A donor in a parabolic well and a parallel magnetic field

The confinement has ω_x = 0.1, and B = 0.2 lies along z. In effective atomic units and without spin, H = ½(p + A)² + 0.005x² − 1/r, with A = (0, 0.2x, 0). Enclose E, the lowest level with even parity under (x, y) → (−x, −y) and odd parity under z → −z, in the 3D continuum.

Bounds, including intermediate ones, are rounded outwards (lower ones down, upper ones up). Gaps and percentages come from the printed numbers.

Expanded, H = H₀ − 1/r with H₀ = ½p² + 0.025x² + 0.2x p_y. Its normal modes have Ω⁴ − 0.05Ω² = 0, or Ω = 0 and 0.2236, and motion along z is free. So its spectrum in the sector starts at E₀ ≈ 0.1118.

By the diamagnetic inequality in the half-space z > 0, 0.47(p + A)² − 1/r ≥ −0.125/0.94. The rest of H is at least 0.0136, so E ≥ −0.1194. Giving 0.095p² to the attraction puts its level n = 2 at −0.125/0.19. Then H₀ − 0.095p² has Ω⁴ − 0.0405Ω² = 0, or Ω = 0 and 0.2012, so it's at least 0.1006. Together, E ≥ −0.5573. From above, the trial function r e^(−λr) with nℓ, m = 2p, 0 has ⟨H⟩ = 0.5λ² − 0.5λ + 0.0375/λ², and λ = 0.71 gives E ≤ −0.0285.

To prove E ≥ ε, show that H − ε has no negative eigenvalue. For a share t of the kinetic energy, write H − ε = [t(p² + λ²)/2 − 1/r] + W. The bracket is diagonal in the Sturmians, which are Coulomb functions with the common exponent λ and ⟨1/r⟩ = 1. Its entries are tλn − 1, with n = radial nodes + ℓ + 1, so only the first few are negative. If W ≥ 0, then W ≥ WP(PWP)⁻¹PW for any projector P (Aronszajn), and with P on a few Sturmians that leaves a finite matrix. For one function φ, with w = ⟨s, Wφ⟩ on each Sturmian s, the determinant changes sign, so that one negative eigenvalue is lifted, if ⟨φ, Wφ⟩ + Σw²/(tλn − 1) < 0. Sturmians left out of a table have w = 0.

Take t = 0.19, λ = 2 and ε = −0.28. Then H₀ − 0.095p² has Ω⁴ − 0.0405Ω² = 0, or Ω = 0 and 0.20125, so it's at least 0.10062. That is at least ε + tλ²/2 = 0.1, so W ≥ 0. For the single Sturmian φ with nℓ, m = 2p, 0,
  Wφ = [3.24/r − 1.72 + 0.025x² + 0.2x p_y]φ.
The table has each operator's element between s and φ at λ = 1. By scaling, w is their sum with the weights −1.72/2 = −0.86, 0.025/2³ = 0.003125 and 0.2/2 = 0.1, plus 3.24 for s = φ.
s (nℓ, m) | overlap | x² | x p_y | w | tλn − 1 | w²/(tλn − 1)
2p, 0 | 2 | 3 | 0 | 1.529 | −0.24 | −9.741
3p, 0 | −1 | −9/2 | 0 | 0.8459 | 0.14 | 5.111
4p, 0 | 0 | 9√10/10 | 0 | 0.008894 | 0.52 | 1.5e-4
4f, 2 | 0 | 2√3 | √3/2 | 0.09743 | 0.52 | 0.01826
4f, 0 | 0 | −6√10/5 | 0 | −0.01186 | 0.52 | 2.7e-4
4f, −2 | 0 | 2√3 | −√3/2 | −0.07578 | 0.52 | 0.011
5p, 0 | 0 | −3√5/10 | 0 | −0.002096 | 0.9 | 4.9e-6
5f, 2 | 0 | −√6/2 | 0 | −0.003827 | 0.9 | 1.6e-5
5f, 0 | 0 | 3√5/5 | 0 | 0.004193 | 0.9 | 2.0e-5
5f, −2 | 0 | −√6/2 | 0 | −0.003827 | 0.9 | 1.6e-5
The last column and ⟨φ, Wφ⟩ = 1.529 add up to −3.1 < 0. That lifts the bracket's only negative entry, so E ≥ −0.28.

Now P takes all Sturmians with n ≤ N. The upper bound is Rayleigh–Ritz's in the same shells, with its own λ, and both are checked in interval arithmetic.
N | functions | λ | t | lower | upper | gap/binding | seconds, given λ
2 | 1 | 1.9 | 0.2 | −0.27 | −0.028 | 1.3 | 0.01
3 | 2 | 1.6 | 0.19 | −0.143 | −0.033 | 0.60 | 0.01
4 | 6 | 1.4 | 0.2 | −0.100 | −0.0630 | 0.20 | 0.01
6 | 19 | 1.4 | 0.18 | −0.0794 | −0.0697 | 0.053 | 0.01
8 | 44 | 1.4 | 0.178 | −0.0734 | −0.07125 | 0.012 | 0.03
11 | 110 | 1.4 | 0.17 | −0.07193 | −0.071604 | 0.0018 | 0.05
15 | 280 | 1.4 | 0.17 | −0.071685 | −0.0716656 | 1.1e-4 | 0.2
18 | 489 | 1.4 | 0.17 | −0.0716700 | −0.0716684 | 8.7e-6 | 0.7
With E₀ ≈ 0.111803399, the binding energy obeys 0.1834717 ≤ E₀ − E ≤ 0.1834734, and relative gaps use its lower end. The earlier lower bounds fall short of the best upper one by 26% (diamagnetic inequality), 265% (shared kinetic energy) and 114% (one-function projection).

Perturbation theory from −1/8 adds 0.15 at first order, and −0.264 (ℓ = 1) and −0.476 (ℓ = 3) at second order. Its total, −0.715, is below the best lower bound by 351% of the binding energy.

Keeping only the lowest angular momenta, at N = 15 and the same λ, with t searched afresh:
max ℓ | its weight in ψ at N = 18 (uncertified) | lower | upper
1 | 0.9017 | −0.162 | −0.034
3 | 0.0874 | −0.083 | −0.0654
5 | 0.0095 | −0.0745 | −0.0704
7 | 0.0012 | −0.07237 | −0.07142
9 | 1.9e-4 | −0.07185 | −0.071616

The best Ritz function's moments (uncertified), with the first trial's in brackets, are ⟨1/r⟩ ≈ 0.303 (0.355), ⟨x²⟩ ≈ 2.41 (2.98), ⟨y²⟩ ≈ 3.31 (2.98), ⟨z²⟩ ≈ 13.4 (8.93) and ⟨L_z⟩ ≈ 0.0748 (0).

Varying a factor on the confining frequencies:
factor | E₀ | binding at least | at most
0.7 | 0.1059 | 0.18408 | 0.18413
1 | 0.1118 | 0.18347 | 0.18348
1.4 | 0.1221 | 0.18297 | 0.18300

The sector's lowest level of H + gx² is concave in g, and its slope is the mean ⟨x²⟩. So the chords between lower bounds at ±g and E ≤ −0.0716684 enclose that mean.
g | lower at g | lower at −g | mean ≥ | ≤
0.002 | −0.0670027 | −0.0766856 | 2.33 | 2.51
0.0001 | −0.0714292 | −0.0719117 | 2.392 | 2.433
0.00002 | −0.0716218 | −0.0717183 | 2.33 | 2.50